Order of two Bloch levels at N in a body-centred cubic lattice with space group Im3̄

A particle in the infinite continuum has H = −∇² + V, with

V = 0.8 C₁ − 0.8 C₂ − 0.3 C₃
C₁ = cos(x + y) + cos(x − y) + cyclic
C₂ = cos 2x + cos 2y + cos 2z
C₃ = cos(3x + y) + cos(3x − y) + cyclic

Lengths are in units of a/2π and energies of (2πħ/a)²/2m, for a cube of side a. Reciprocal vectors G = (h, j, l) have integer entries with h + j + l even, and |G|² = h² + j² + l².

At Bloch vector k = (1/2, 1/2, 0), sector A is odd under (x, y, z) → (−x, −y, −z) and (−x, −y, z). Sector B is even under (x, y, −z) and (−x, −y, −z). Bound their lowest levels, E_A and E_B, and Δ = E_B − E_A. “+ cyclic” adds the two images, under x → y → z → x, of all the terms before it in its sum.

Bounds are rounded outwards (lower ones down, upper ones up), and each term in a sum's upper bound is rounded up. Percentages and bounds on Δ come from the printed numbers.

Term by term V ≥ −(0.8×6 + 0.8×3 + 0.3×6) = −9, and subdividing the cell proves V ≥ v = −3.53.

Sector A has symmetrized waves of kinetic energy 0.5, 1.5, 2.5, …, of which 16 are needed.

function | kinetic energy t | mean square
f₁ = sin(x/2 + y/2) | 0.5 | 1/2
f₂ = sin(3x/2 − y/2) | 2.5 | 1/2
f₃ = sin(x/2 − 3y/2) | 2.5 | 1/2
f₄ = sin(3x/2 + y/2) cos z | 3.5 | 1/4
f₅ = sin(x/2 + 3y/2) cos z | 3.5 | 1/4
f₆ = sin(3x/2 + 3y/2) | 4.5 | 1/2
f₇ = sin(x/2 + y/2) cos 2z | 4.5 | 1/4
f₈ = sin(5x/2 + y/2) | 6.5 | 1/2
f₉ = sin(x/2 + 5y/2) | 6.5 | 1/2
f₁₀ = sin(x/2 − 5y/2) cos z | 7.5 | 1/4
f₁₁ = sin(5x/2 − 3y/2) | 8.5 | 1/2
f₁₂ = sin(x/2 − y/2) cos 3z | 9.5 | 1/4
f₁₃ = sin(3x/2 + y/2) cos 3z | 11.5 | 1/4
f₁₄ = sin(7x/2 − y/2) | 12.5 | 1/2
f₁₅ = sin(x/2 + 7y/2) cos z | 13.5 | 1/4
f₁₆ = sin(7x/2 + 3y/2) | 14.5 | 1/2

C₁f₁ = −(1/2) f₁ + (1/2) f₂ − (1/2) f₃ + f₄ + f₅ + (1/2) f₆
C₂f₁ = −(1/2) f₂ + (1/2) f₃ + f₇ + (1/2) f₈ + (1/2) f₉
C₃f₁ = −(1/2) f₈ + f₁₀ − (1/2) f₁₁ − f₁₂ + f₁₃ + (1/2) f₁₄ + f₁₅ + (1/2) f₁₆
Vf₁ = −0.4 f₁ + 0.8 f₂ − 0.8 f₃ + 0.8 f₄ + 0.8 f₅ + 0.4 f₆ − 0.8 f₇ − 0.25 f₈ − 0.4 f₉ − 0.3 f₁₀ + 0.15 f₁₁ + 0.3 f₁₂ − 0.3 f₁₃ − 0.15 f₁₄ − 0.3 f₁₅ − 0.15 f₁₆

So f₁ has energy θ = 0.5 − 0.4 = 0.1, and squared couplings (after normalization) w₂ = 0.8² = 0.64, w₃ = 0.8² = 0.64, w₄ = 0.8²/2 = 0.32, w₅ = 0.8²/2 = 0.32, w₆ = 0.4² = 0.16, w₇ = 0.8²/2 = 0.32, w₈ = 0.25² = 0.0625, w₉ = 0.4² = 0.16, w₁₀ = 0.3²/2 = 0.045, w₁₁ = 0.15² = 0.0225, w₁₂ = 0.3²/2 = 0.045, w₁₃ = 0.3²/2 = 0.045, w₁₄ = 0.15² = 0.0225, w₁₅ = 0.3²/2 = 0.045 and w₁₆ = 0.15² = 0.0225. W = V − v is nonnegative with mean 3.13 in f₁, so Cauchy–Schwarz gives W ≥ |Wf₁⟩⟨Wf₁|/⟨f₁, Wf₁⟩ (Aronszajn). This rank-one term lifts the lowest level of −∇² + v from −3.03 to at least E, for any E between that and the next level, −2.03, at which Σ w/(t + v − E) ≤ 3.13²/(E + 3.03) − 3.13. At E = −2.04 the left side is 1.28/1.01 + 0.64/2.01 + 0.48/3.01 + 0.2225/5.01 + 0.045/6.01 + 0.0225/7.01 + 0.045/8.01 + 0.045/10.01 + 0.0225/11.01 + 0.045/12.01 + 0.0225/13.01 ≤ 1.268 + 0.319 + 0.160 + 0.045 + 0.008 + 0.004 + 0.006 + 0.005 + 0.003 + 0.004 + 0.002 = 1.824 and the right is at least 6.765, so E_A ≥ −2.04. V averages 0.15 in f₂, so f₁ + u f₂ has energy (0.1 + 1.6 u + 2.65 u²)/(1 + u²), and u = −0.29 gives E_A ≤ −0.13.

Sector B starts at t = 0.5, 1.5, 2.5, …, of which 17 are needed.

function | t | mean square
g₁ = cos(x/2 + y/2) | 0.5 | 1/2
g₂ = cos(x/2 − y/2) cos z | 1.5 | 1/4
g₃ = cos(3x/2 − y/2) | 2.5 | 1/2
g₄ = cos(x/2 − 3y/2) | 2.5 | 1/2
g₅ = cos(3x/2 + y/2) cos z | 3.5 | 1/4
g₆ = cos(x/2 + 3y/2) cos z | 3.5 | 1/4
g₇ = cos(3x/2 + 3y/2) | 4.5 | 1/2
g₈ = cos(x/2 + y/2) cos 2z | 4.5 | 1/4
g₉ = cos(5x/2 + y/2) | 6.5 | 1/2
g₁₀ = cos(x/2 + 5y/2) | 6.5 | 1/2
g₁₁ = cos(x/2 − 5y/2) cos z | 7.5 | 1/4
g₁₂ = cos(5x/2 − 3y/2) | 8.5 | 1/2
g₁₃ = cos(x/2 − y/2) cos 3z | 9.5 | 1/4
g₁₄ = cos(3x/2 + y/2) cos 3z | 11.5 | 1/4
g₁₅ = cos(7x/2 − y/2) | 12.5 | 1/2
g₁₆ = cos(x/2 + 7y/2) cos z | 13.5 | 1/4
g₁₇ = cos(7x/2 + 3y/2) | 14.5 | 1/2

C₁g₁ = (1/2) g₁ + 2 g₂ + (1/2) g₃ + (1/2) g₄ + g₅ + g₆ + (1/2) g₇
C₂g₁ = (1/2) g₃ + (1/2) g₄ + g₈ + (1/2) g₉ + (1/2) g₁₀
C₃g₁ = (1/2) g₉ + g₁₁ + (1/2) g₁₂ + g₁₃ + g₁₄ + (1/2) g₁₅ + g₁₆ + (1/2) g₁₇
Vg₁ = 0.4 g₁ + 1.6 g₂ + 0.8 g₅ + 0.8 g₆ + 0.4 g₇ − 0.8 g₈ − 0.55 g₉ − 0.4 g₁₀ − 0.3 g₁₁ − 0.15 g₁₂ − 0.3 g₁₃ − 0.3 g₁₄ − 0.15 g₁₅ − 0.3 g₁₆ − 0.15 g₁₇

Here θ = 0.5 + 0.4 = 0.9, and w₂ = 1.6²/2 = 1.28, w₅ = 0.8²/2 = 0.32, w₆ = 0.8²/2 = 0.32, w₇ = 0.4² = 0.16, w₈ = 0.8²/2 = 0.32, w₉ = 0.55² = 0.3025, w₁₀ = 0.4² = 0.16, w₁₁ = 0.3²/2 = 0.045, w₁₂ = 0.15² = 0.0225, w₁₃ = 0.3²/2 = 0.045, w₁₄ = 0.3²/2 = 0.045, w₁₅ = 0.15² = 0.0225, w₁₆ = 0.3²/2 = 0.045 and w₁₇ = 0.15² = 0.0225. Now W has mean 3.93, and E = −2.14 lies between −3.03 and −2.03. The sum is 1.28/0.11 + 0.64/2.11 + 0.48/3.11 + 0.4625/5.11 + 0.045/6.11 + 0.0225/7.11 + 0.045/8.11 + 0.045/10.11 + 0.0225/11.11 + 0.045/12.11 + 0.0225/13.11 ≤ 11.637 + 0.304 + 0.155 + 0.091 + 0.008 + 0.004 + 0.006 + 0.005 + 0.003 + 0.004 + 0.002 = 12.219, against 3.93²/0.89 − 3.93 ≥ 13.423, so E_B ≥ −2.14. V averages 0 in g₂, so g₁ + u g₂ has energy (0.9 + 1.6 u + 0.75 u²)/(1 + 0.5 u²), and u = −1.1 gives E_B ≤ 0.03.

So far −2.01 ≤ Δ ≤ 2.07, which leaves the order open. Now let P project on a sector's n functions of least kinetic energy, listed above or not. Ritz's upper bound ignores the rest. Schur's lower bound keeps the couplings to them, but lowers V to −3.53 among them. Aronszajn's lowers W = V + 3.53 ≥ 0 to WP(PWP)⁻¹PW, and also bounds the second level, which Temple's inequality needs.

sector | n | Ritz (upper) | Schur | Aronszajn | Temple | (upper − best lower)/splitting | time
A | 1 | 0.10 | −2.04 | −2.04 | no bound | 1002% | 4 ms
A | 4 | −0.39 | −1.06 | −0.94 | no bound | 257% | 5 ms
A | 9 | −0.56 | −0.76 | −0.73 | −2.34 | 80% | 5 ms
A | 21 | −0.659 | −0.678 | −0.677 | −0.945 | 8.4% | 7 ms
A | 52 | −0.67311 | −0.67381 | −0.67379 | −0.69518 | 0.32% | 14 ms
A | 119 | −0.6737211 | −0.6737267 | −0.6737267 | −0.6740395 | 0.0026% | 44 ms
A | 264 | −0.67372634 | −0.67372637 | −0.67372641 | −0.67372789 | 1.4×10⁻⁵% | 0.2 s
B | 1 | 0.90 | −2.48 | −2.14 | no bound | 1423% | 5 ms
B | 4 | −0.05 | −1.05 | −0.85 | no bound | 374% | 5 ms
B | 9 | −0.34 | −0.53 | −0.51 | −0.88 | 80% | 6 ms
B | 21 | −0.444 | −0.465 | −0.463 | −0.549 | 8.9% | 8 ms
B | 52 | −0.45944 | −0.46015 | −0.46013 | −0.46690 | 0.32% | 15 ms
B | 119 | −0.4600614 | −0.4600694 | −0.4600693 | −0.4602114 | 0.0037% | 42 ms
B | 264 | −0.46006874 | −0.46006876 | −0.46006879 | −0.46006921 | 9.4×10⁻⁶% | 0.2 s

Hence 0.21365758 ≤ Δ ≤ 0.21365763, and A is lower. Among all the levels at this k (uncertified), E_A is band 1 and E_B is band 2.

First-order perturbation theory gives Δ = 0.8. Second order gives 0.1 − 1.28/2 − 0.64/3 − 0.48/4 − 0.2225/6 − 0.045/7 − 0.0225/8 − 0.045/9 − 0.045/11 − 0.0225/12 − 0.045/13 − 0.0225/14 ≈ −0.9357 for A, which is provably too low, by about 123% of |Δ|. For B it gives 0.9 − 1.28/1 − 0.64/3 − 0.48/4 − 0.4625/6 − 0.045/7 − 0.0225/8 − 0.045/9 − 0.045/11 − 0.0225/12 − 0.045/13 − 0.0225/14 ≈ −0.8157, which is provably too low, by about 166% of |Δ|.

Against E_A ≈ −0.6737, at n = 9 the Ritz value, −0.5651, is 0.1086 too high and the Schur bound, −0.7532, is 0.0795 too low. The omitted part of the state has mean kinetic energy 7.3 and mean potential −0.7 (uncertified), where the bound assumes −3.53. Giving every omitted function the least of their kinetic energies, 6.5, makes the Schur bound −0.7916, which multiplies its error by 1.5. Using the floor −9 instead makes the Schur bound −2.8559, which multiplies its error by 27.